A spin glass with unequal bonds on the honeycomb lattice, repeating every 24 sites

The infinite honeycomb lattice consists of the integer points (x, y) with x − y not divisible by 3, with metric R² = x² + xy + y². Spins σ = ±1 have H = −Σ J σσ′, with bonds on the pairs at R² = 1. The couplings have periods (4,4) and (−3,6). A cell's sites are a (1,0), b (0,1), c (2,1), d (0,2), e (1,2), f (3,2), g (−1,3), h (1,3), i (2,3), j (4,3), k (−1,4), l (0,4), m (2,4), n (3,4), o (−2,5), p (0,5), q (1,5), r (3,5), s (−1,6), t (1,6), u (2,6), v (0,7), w (2,7), x (1,8). Two letters name a bond, which may cross into the next cell. Unless listed, J = 1.

Sample 1: J = −1 on bd, br, ce, de, eh, fv, im, jn, nr, ps, uw, wx; J = −2 on ru; J = 2 on ao, cv, gw, ko, pq; J = −3 on fi, jx, mn; J = 3 on jo, lp, qt, tv.
Sample 2: J = −1 on ao, eh, gk, hi, hl, ko, lp, pq, ru, tv, wx; J = 2 on dg, im, jo, mq, ps, qt; J = −3 on ab, ce; J = 3 on fv, jn, uw.
Sample 3: J = −1 on ao, as, hl, jn, mn, mq; J = −2 on cs, ps; J = 2 on bd, br, fv, lp, qt; J = −3 on de, dg, tv; J = 3 on nr, pq, tu, wx.
Sample 4: J = −1 on ce, fv, jn, ko, lp, mq, tu, wx; J = −2 on gw, uw; J = 2 on fi, nr, pq; J = −3 on ab, ao, cv, dg; J = 3 on hi, mn.

Bound each sample's ground-state energy per cell, E₀, over all configurations of the infinite lattice.

Per cell, E = −S + 2W, where S is the sum of the strengths |J|, and W is that sum over the broken (positive) terms. A loop with a negative product of J is frustrated: it must break a bond. If such loops are weighted so that those through each term add to at most its strength, their total weight is at most W. Those tried here repeat no letter, and loops must close in the infinite lattice.

Sample 1 has S = 56. Its shortest candidates have 6 terms (abdecs, abrnjo, aoklps, cspqtv, fimnjx, fvtuwx, himqpl, mnrutq), and the best weights give W ≥ 4.
The certificate puts weight 1 on aoklps, abrnjo, fvtuwx, himqpl. So E₀ ≥ −56 + 2·4 = −48.
Setting σ = +1 only on b, e, f, n, u, x breaks ab, im, ps, tu, so W = 4 and E₀ = −48. A ground state can break terms with spare strength only at zero density, and here these are bd, ce, cs, cv, de, dg, eh, fi, gk, gw, jo, jx, ko, lp, mn, pq, qt, ru, tv.

Sample 2 has S = 52. Its shortest candidates have 6 terms (aoklps, bdgwur, cehifv, dehlkg, gkojxw, mnrutq), and the best weights give W ≥ 3.
The certificate puts weight 1 on aoklps, cehifv, mnrutq. So E₀ ≥ −52 + 2·3 = −46.
Setting σ = +1 only on b, d, e, g, h, p, s, v, x, and reversing all spins with each step of (4,4) or (−3,6), breaks eh, ko, ru, so W = 3 and E₀ = −46. Strength is spare on ab, bd, br, ce, cs, de, dg, fv, fx, gk, gw, hl, im, jn, jo, jx, mq, pq, ps, qt, tv, uw, wx.

Sample 3 has S = 57. Its shortest candidates have 6 terms (abdecs, aoklps, bdgwur, cspqtv, dehlkg, fvtuwx), and the best weights give W ≥ 4.
The certificate puts weight 1 on abdecs, cspqtv, dehlkg, fvtuwx. So E₀ ≥ −57 + 2·4 = −49.
Setting σ = −1 only on a, b, c, d, l, n, p, q, r, t, u breaks ce, cv, kl, uw, so W = 4 and E₀ = −49.

Sample 4 has S = 53. Its shortest candidates have 6 terms (abrnjo, aoklps, bdgwur, cehifv, cspqtv, dehlkg, fimnjx, gkojxw), and the best weights give W ≥ 4.
The certificate puts weight 1 on bdgwur, cspqtv, dehlkg, fimnjx. So E₀ ≥ −53 + 2·4 = −45.
Setting σ = +1 only on b, d, e, j, o, p, q, t, v, w breaks br, eh, jx, ps, so W = 4 and E₀ = −45. Strength is spare on ab, ao, as, ce, cv, dg, fi, fv, gw, hi, jo, ko, lp, mn, mq, nr, pq, tu, uw, wx.

All this took 0.2 s.